Relaxation rate of a birth–death process with stimulated and spontaneous emission

A count n = 0, 1, 2, … rises by one at rate b(n) = 0.1n(n − 1) + 2(n + 1) (pairwise autocatalysis + stimulated and spontaneous emission) and falls by one at rate d(n) = n(n − 1) + 40n/(n² + 16) (pairwise competition + substrate-inhibited removal). Bound the generator's gap Δ, with no cut-off on n.

Bounds are rounded outwards (lower ones down, upper ones up). Percentages come from the printed bounds.

For any observable f, the differences f(n+1) − f(n) decay under a tridiagonal matrix whose row n is −d(n), a(n) = b(n) + d(n+1), −b(n+1). Constants drop out, so its lowest level is Δ. A positive trial vector with successive ratios v(n) gives Chen's Barta-type bound Δ ≥ inf κ(n), κ = a(n) − d(n)/v(n−1) − b(n+1)v(n).
With v = 1, κ = (9n⁵ + 8n⁴ + 277n³ − 242n² + 1928n + 480)/[5(n² + 2n + 17)(n² + 16)], and runs 6/17, 123/85, 2.4, 3.6, 5.08, 6.74, …. Its least value is at n = 0, so Δ ≥ 6/17.

From π(n+1)/π(n) = b(n)/d(n+1), the equilibrium π runs 0.3304, 0.2808, 0.1872, 0.1075, 0.0544, 0.0245, 0.0099, 0.0036, …, with median 1. Hardy's inequality gives Δ ≥ 1/(4B), where B is the largest product of a tail's probability and the resistance Σ1/(πb) between it and the median. From the unrounded π, the largest on each side are 1/b(0) = 1/2 for n = 0 and 0.202 × 1.75 for n ≥ 3. So Δ ≥ 1/(4 × 0.5) ≥ 0.500.

To force κ ≥ x, take p(n) = b(n+1)v(n) from the pivots p(n) = a(n) − x − b(n)d(n)/p(n−1). Long values of b, d and a are shown to five digits, but used unrounded:
n | b | d | a | p at x = 1.96, rounded down | at 1.97, up
0 | 2 | 0 | 74/17 | 2.392 | 2.383
1 | 4 | 40/17 | 10 | 4.105 | 4.081
2 | 6.2 | 6 | 17 | 5.977 | 5.915
3 | 8.6 | 10.8 | 25.6 | 8.1 | 7.928
4 | 11.2 | 17 | 7396/205 | 10.61 | 10.1
5 | 14 | 1020/41 | 632/13 | 13.82 | 12.17
6 | 17 | 450/13 | 823/13 | 18.76 | 12.99
7 | 20.2 | 602/13 | 80.2 | 28.37 | 6.22
8 | 23.6 | 60 | 99.311 | – | −130.3
As p(7) ≥ b(8), continue with v = 1. Then κ(8 + j) − 1.96 ≥ (45j⁵ + 1791j⁴ + 29799j³ + 255005j² + 1113112j + 1969360)/[25(j² + 16j + 80)(j² + 18j + 97)] ≥ 0, so Δ ≥ 1.96. The pivot −130.3 shows that a finite block has a level at or below 1.97, so Δ ≤ 1.97.

The same two tests, with x optimized:
pivots kept | tail v | Δ ≥ | Δ ≤ | width over the best upper bound | seconds
2 | 1 | 0.996 | 3.01 | 102% | 0.2
4 | 1 | 1.72 | 2.20 | 24% | 0.2
6 | 1 | 1.938 | 2.007 | 3.5% | 0.1
7 | 1 | 1.9579 | 1.981 | 1.2% | 0.2
9 | 1 | 1.96526 | 1.9674 | 0.11% | 0.2
11 | 1 | 1.96578 | 1.96594 | 0.0081% | 0.2
13 | 1 | 1.96581 | 1.96583 | 0.0010% | 0.2

So 1.96581 ≤ Δ ≤ 1.96583, a width of 0.0010% of the upper bound. Hardy reaches 25% of that bound, and v = 1 reaches 18%. The test function n has ⟨b⟩/Var n ≈ 5.11/2.13, about 1.22 times that bound (uncertified).